At which order in the interaction does each density-matrix bound fail? The thiopyrylium ion (C₅H₅S⁺), (8e, 8o)

The model geometry is planar C2v, with these bond lengths in Å: C1–C2, C1–C5 1.39; C2–C3, C4–C5 1.37; C3–S, C4–S 1.69; C1–H1 1.08; C2–H2, C5–H5 1.08; C3–H3, C4–H4 1.08. Angles: C5–C1–C2 123°, C3–C2–C1 123°, H2–C2–C1 119°, H3–C3–C2 121°. H is the Coulomb Hamiltonian of 8 electrons in the 8 active orbitals of a ¹A₁ CASSCF/6-31G solution, with 21 inner orbitals (12 a₁, 1 b₁, 8 b₂) kept full. The orbitals listed are the canonical Hartree–Fock orbitals of this H. This finite model is defined by its integrals in double precision, and its lower bounds say nothing about the continuum.

Orbitals (C2v labels; main atomic weights):
1 (a₁): σ(C1–H1); C1 2p 42%, H1 1s 40%
2 (b₁): π(C–C, C–S); C3/C4 2p 33%, S 3p 30%, C2/C5 2p 25%
3 (b₁): π(C1–C2, C1–C5); S 3p 44%, C1 2p 29%
4 (a₂): π(C2–C3, C4–C5); C3/C4 2p 56%, C2/C5 2p 44%
5 (b₁): π*(C–S); C3/C4 2p 45%, C1 2p 31%
6 (a₂): π*(C2–C3, C4–C5); C2/C5 2p 56%, C3/C4 2p 44%
7 (b₁): π*(C–C); C2/C5 2p 47%, C1 2p 30%
8 (a₁): σ*(C1–H1); H1 1s 57%, C1 2p 24%

The determinant Φ with occupations |22220000⟩ lies at −589.3825 hartree. E is H's lowest singlet eigenvalue, in millihartree (mEh) from there, and −E will be called the correlation energy. Now let F be Φ's Fock operator and H(λ) = F + λ(H − F), with integrals again in double precision. E(λ) is its lowest singlet eigenvalue minus ⟨Φ|H(λ)|Φ⟩. How do the lower bounds on E(λ)/λ² depend on λ?

Energy bounds are rounded outwards (lower ones down, upper ones up). The gaps and percentages that follow come from the printed numbers.

⟨H⟩ is linear in the one- and two-electron density matrices (the moments), so its minimum under conditions that every state obeys is a lower bound, here certified in interval arithmetic. The minimizing moments are called the optimum. With annihilators a, occupations n = a†a and their total N, ⟨B†B⟩ ≥ 0 for any linear combination B of monomials aa (D), a†a† (Q) or a†a (G). For aaa (T1) or a†aa (T2), the three-electron terms cancel in ⟨B†B + BB†⟩ ≥ 0. The moments are spin-invariant, and obey the sum rules ⟨X(N − 8)⟩ = ⟨XS_z⟩ = 0 for X = 1 or a†a.

The orbital energies are −890, −741, −595, −583, −148, −50, 161, 518 mEh. As λ → 0, E/λ² tends to the MP2 energy. In it, moving electrons i,j → a,b gives −c(x² + y² − xy)/Δ, with the repulsion integrals x = (i,a|j,b) and y = (i,b|j,a), the rise Δ in orbital energies, and c = 1, 2 or 4 orderings of the indices. The largest terms are:
1,1 → 8,8: (1,8|1,8) = 171, so −171²/2816 = −10.4
3,4 → 5,6: (3,5|4,6) = 22 and (3,6|4,5) = −29, so −4×(22² + 29² + 22×29)/980 = −8.0
4,4 → 6,6: (4,6|4,6) = 78, so −78²/1066 = −5.7
3,3 → 5,5: (3,5|3,5) = 71, so −71²/894 = −5.6
4,4 → 5,5: (4,5|4,5) = 61, so −61²/870 = −4.3
2,4 → 6,7: (2,6|4,7) = −42 and (2,7|4,6) = −34, so −4×(42² + 34² − 42×34)/1435 = −4.2
2,3 → 5,7: (2,5|3,7) = 32 and (2,7|3,5) = 21, so −4×(32² + 21² − 32×21)/1349 = −2.4
From unrounded integrals, all terms add up to −56.78 (uncertified).

Bounds on E/λ², from above by the numerically exact full-CI state Ψ, with each gap as a share of that correlation energy. Pauli caps each spin orbital at one electron, and – was not solved. At λ = 2, the lowest state is no longer one that resembles Φ.
λ | weight of Φ | upper | D+Pauli | DQ | DG | DQG | DQG+T1 | DQG+T1+T2
1/32 | 0.99996 | −57.384 | −64148 (111687%) | −213.4 (272%) | −67.50 (18%) | −64.86 (13%) | −58.610 (2.1%) | –
1/16 | 0.99982 | −58.007 | −32326 (55628%) | −212.4 (266%) | −68.31 (18%) | −65.57 (13%) | −59.221 (2.1%) | –
1/8 | 0.9992 | −59.3042 | −16418 (27584%) | −210.9 (256%) | −70.04 (18%) | −67.08 (13%) | −60.509 (2.0%) | −59.3058 (0.0027%)
1/4 | 0.9966 | −62.1305 | −8464 (13523%) | −209.7 (238%) | −73.89 (19%) | −70.46 (13%) | −63.381 (2.0%) | −62.1392 (0.014%)
1/2 | 0.9834 | −68.9510 | −4481 (6399%) | −213.8 (210%) | −83.58 (21%) | −79.01 (15%) | −70.596 (2.4%) | −69.0122 (0.089%)
1 | 0.880 | −90.919 | −2543 (2697%) | −794 (773%) | −115.7 (27%) | −107.52 (18%) | −94.97 (4.5%) | −91.596 (0.74%)
2 | 0.000 | −222.342 | −1586 (613%) | −1220 (449%) | −244.2 (9.8%) | −231.25 (4.0%) | −223.947 (0.72%) | −222.917 (0.26%)
−1/2 | 0.9917 | −48.8627 | −6724 (13661%) | −283 (479%) | −57.69 (18%) | −56.10 (15%) | −50.702 (3.8%) | −48.8904 (0.057%)
−1 | 0.973 | −43.2645 | −3864 (8831%) | −1165 (2593%) | −53.33 (23%) | −51.36 (19%) | −45.93 (6.2%) | −43.4117 (0.34%)
seconds at λ = 1 | – | – | 0.1 | 0.1 | 0.2 | 0.2 | 0.5 | 2.8

If a gap in E goes as λᵖ, then doubling λ multiplies the gap in E/λ² by 2ᵖ⁻².
conditions | λ | p
D+Pauli | 1/32 to 1/16 | 2 + log₂(32267.993/64090.616) = 1.0
DQ | 1/32 to 1/16 | 2 + log₂(154.393/156.016) = 2.0
DG | 1/32 to 1/16 | 2 + log₂(10.303/10.116) = 2.0
DQG | 1/32 to 1/16 | 2 + log₂(7.563/7.476) = 2.0
DQG+T1 | 1/32 to 1/16 | 2 + log₂(1.214/1.226) = 2.0
DQG+T1+T2 | 1/8 to 1/4 | 2 + log₂(0.0087/0.0016) = 4.4
To judge by these couplings: D+Pauli fails already at first order; DQ, DG, DQG and DQG+T1 get the second-order (MP2) term wrong; DQG+T1+T2 has an error that falls much faster than λ².

An eigenvalue is the least value of a condition's mean square over B with coefficients of norm 1. These are uncertified, like the moments below (– if above −10⁻⁵).
λ | 1/8 | 1/4 | 1/2 | 1 | 2 | −1/2 | −1
G at the DQ optimum | −0.0096 | −0.035 | −0.13 | −3.0 | −3.0 | −0.20 | −2.4
T1 at the DQG optimum | −0.00010 | −0.00046 | −0.0024 | −0.019 | −0.16 | −0.0011 | −0.0034
T2 at the DQG optimum | −0.00019 | −0.00081 | −0.0040 | −0.026 | −0.22 | −0.0019 | −0.0055

At λ = 1/4, the DQ optimum violates G, for example on orbitals 5 [π*(C–S)] and 6 [π*(C2–C3, C4–C5)]. Take B₁ = a†₆↓a₅↓ and B₂ = a†₅↑a₆↑.
rounded mean of | Ψ | DQ
B₁†B₁ = n₅↓(1−n₆↓) = n₅↓ − n₅↓n₆↓ | 0.001 | −0.001
B₂†B₂ = (1−n₅↑)n₆↑ = n₆↑ − n₅↑n₆↑ | 0.001 | −0.001
B₁†B₂ = a†₅↓a₆↓a†₅↑a₆↑ = a†₅↑a†₅↓a₆↓a₆↑ | 0.001 | 0.004
The last column's −0.001 for B₁ is already impossible, and the cross term makes it worse. For B = B₁ − B₂, ⟨B†B⟩ = −0.001 − 0.001 − 2×0.004 = −0.010, against 0.000 in Ψ.

At λ = 1/4, the DQG optimum violates T1, for example on orbitals 2 [π(C–C, C–S)], 3 [π(C1–C2, C1–C5)], 4 [π(C2–C3, C4–C5)], 5 [π*(C–S)] and 6 [π*(C2–C3, C4–C5)]. Take B₁ = a₄↑a₃↑a₂↑ and B₂ = a₆↑a₅↑a₂↑ (braces are anticommutators).
rounded mean of | Ψ | DQG
{B₁†, B₁} = n₂↑n₃↑n₄↑ + (1−n₂↑)(1−n₃↑)(1−n₄↑) = 1 − n₂↑ − n₃↑ − n₄↑ + n₂↑n₃↑ + n₂↑n₄↑ + n₃↑n₄↑ | 0.99720 | 0.99762
{B₂†, B₂} = n₂↑n₅↑n₆↑ + (1−n₂↑)(1−n₅↑)(1−n₆↑) | 0.00030 | 0.00006
{B₁†, B₂} = [n₂↑ + (1−n₂↑)]a†₃↑a†₄↑a₆↑a₅↑ = a†₃↑a†₄↑a₆↑a₅↑ | −0.01372 | −0.01589
In the last column the cross term's size exceeds the Cauchy–Schwarz limit √(0.99762×0.00006) = 0.00774. For B = B₁ + 41B₂, ⟨B†B + BB†⟩ = 0.99762 + 1681×0.00006 − 82×0.01589 = −0.20450, against 0.37646 in Ψ.

At λ = 1/4, the DQG optimum violates T2, for example on orbitals 2 [π(C–C, C–S)], 3 [π(C1–C2, C1–C5)] and 6 [π*(C2–C3, C4–C5)]. Take B₁ = a†₂↓a₆↑a₃↑ and B₂ = a†₃↓a₆↑a₂↑.
rounded mean of | Ψ | DQG
{B₁†, B₁} = (1−n₂↓)n₃↑n₆↑ + n₂↓(1−n₃↑)(1−n₆↑) = n₂↓ − n₂↓n₃↑ − n₂↓n₆↑ + n₃↑n₆↑ | 0.00079 | 0.00091
{B₂†, B₂} = n₂↑(1−n₃↓)n₆↑ + (1−n₂↑)n₃↓(1−n₆↑) | 0.00036 | −0.00006
{B₁†, B₂} = −[n₆↑ + (1−n₆↑)]a†₃↑a†₃↓a₂↓a₂↑ = −a†₃↑a†₃↓a₂↓a₂↑ | −0.00034 | −0.00041
The last column's −0.00006 for B₂ is already impossible, and the cross term makes it worse. For B = B₁ + 2B₂, ⟨B†B + BB†⟩ = 0.00091 − 4×0.00006 − 4×0.00041 = −0.00097, against 0.00087 in Ψ.

At λ = 2, the DQ optimum violates G, for example on orbitals 1 [σ(C1–H1)], 4 [π(C2–C3, C4–C5)] and 8 [σ*(C1–H1)]. Take B₁ = a†₄↑a₁↓ and B₂ = a†₄↑a₈↓.
rounded mean of | Ψ | DQ
B₁†B₁ = n₁↓(1−n₄↑) = n₁↓ − n₁↓n₄↑ | 0.480 | 0.003
B₂†B₂ = (1−n₄↑)n₈↓ = n₈↓ − n₄↑n₈↓ | 0.075 | −0.199
B₁†B₂ = (1 − n₄↑)a†₁↓a₈↓ | 0.019 | 0.561
The last column's −0.199 for B₂ is already impossible, and the cross term makes it worse. For B = B₁ − B₂, ⟨B†B⟩ = 0.003 − 0.199 − 2×0.561 = −1.318, against 0.517 in Ψ.

At λ = −1, the DG optimum violates Q, for example on orbitals 1 [σ(C1–H1)], 4 [π(C2–C3, C4–C5)] and 6 [π*(C2–C3, C4–C5)]. Take B₁ = a†₆↑a†₆↓, B₂ = a†₄↑a†₄↓ and B₃ = a†₁↑a†₁↓.
rounded mean of | Ψ | DG
B₁†B₁ = (1−n₆↑)(1−n₆↓) = 1 − n₆↑ − n₆↓ + n₆↑n₆↓ | 0.9877 | 0.9844
B₂†B₂ = (1−n₄↑)(1−n₄↓) = 1 − n₄↑ − n₄↓ + n₄↑n₄↓ | 0.0069 | 0.0061
B₃†B₃ = (1−n₁↑)(1−n₁↓) = 1 − n₁↑ − n₁↓ + n₁↑n₁↓ | 0.0023 | 0.0039
B₁†B₂ = a₆↓a₆↑a†₄↑a†₄↓ = a†₄↑a†₄↓a₆↓a₆↑ | 0.0530 | 0.0598
B₁†B₃ = a₆↓a₆↑a†₁↑a†₁↓ = a†₁↑a†₁↓a₆↓a₆↑ | 0.0010 | −0.0236
B₂†B₃ = a₄↓a₄↑a†₁↑a†₁↓ = a†₁↑a†₁↓a₄↓a₄↑ | 0.0007 | 0.0051
For B = B₁ − 8B₂ + 7B₃, the last column gives ⟨B†B⟩ = 0.9844 + 64×0.0061 + 49×0.0039 − 16×0.0598 − 14×0.0236 − 112×0.0051 = −0.2925, against 0.6296 in Ψ.

The DQ gap is 28 times the DG gap with repulsion (λ = 1), and 111 times it with attraction (λ = −1).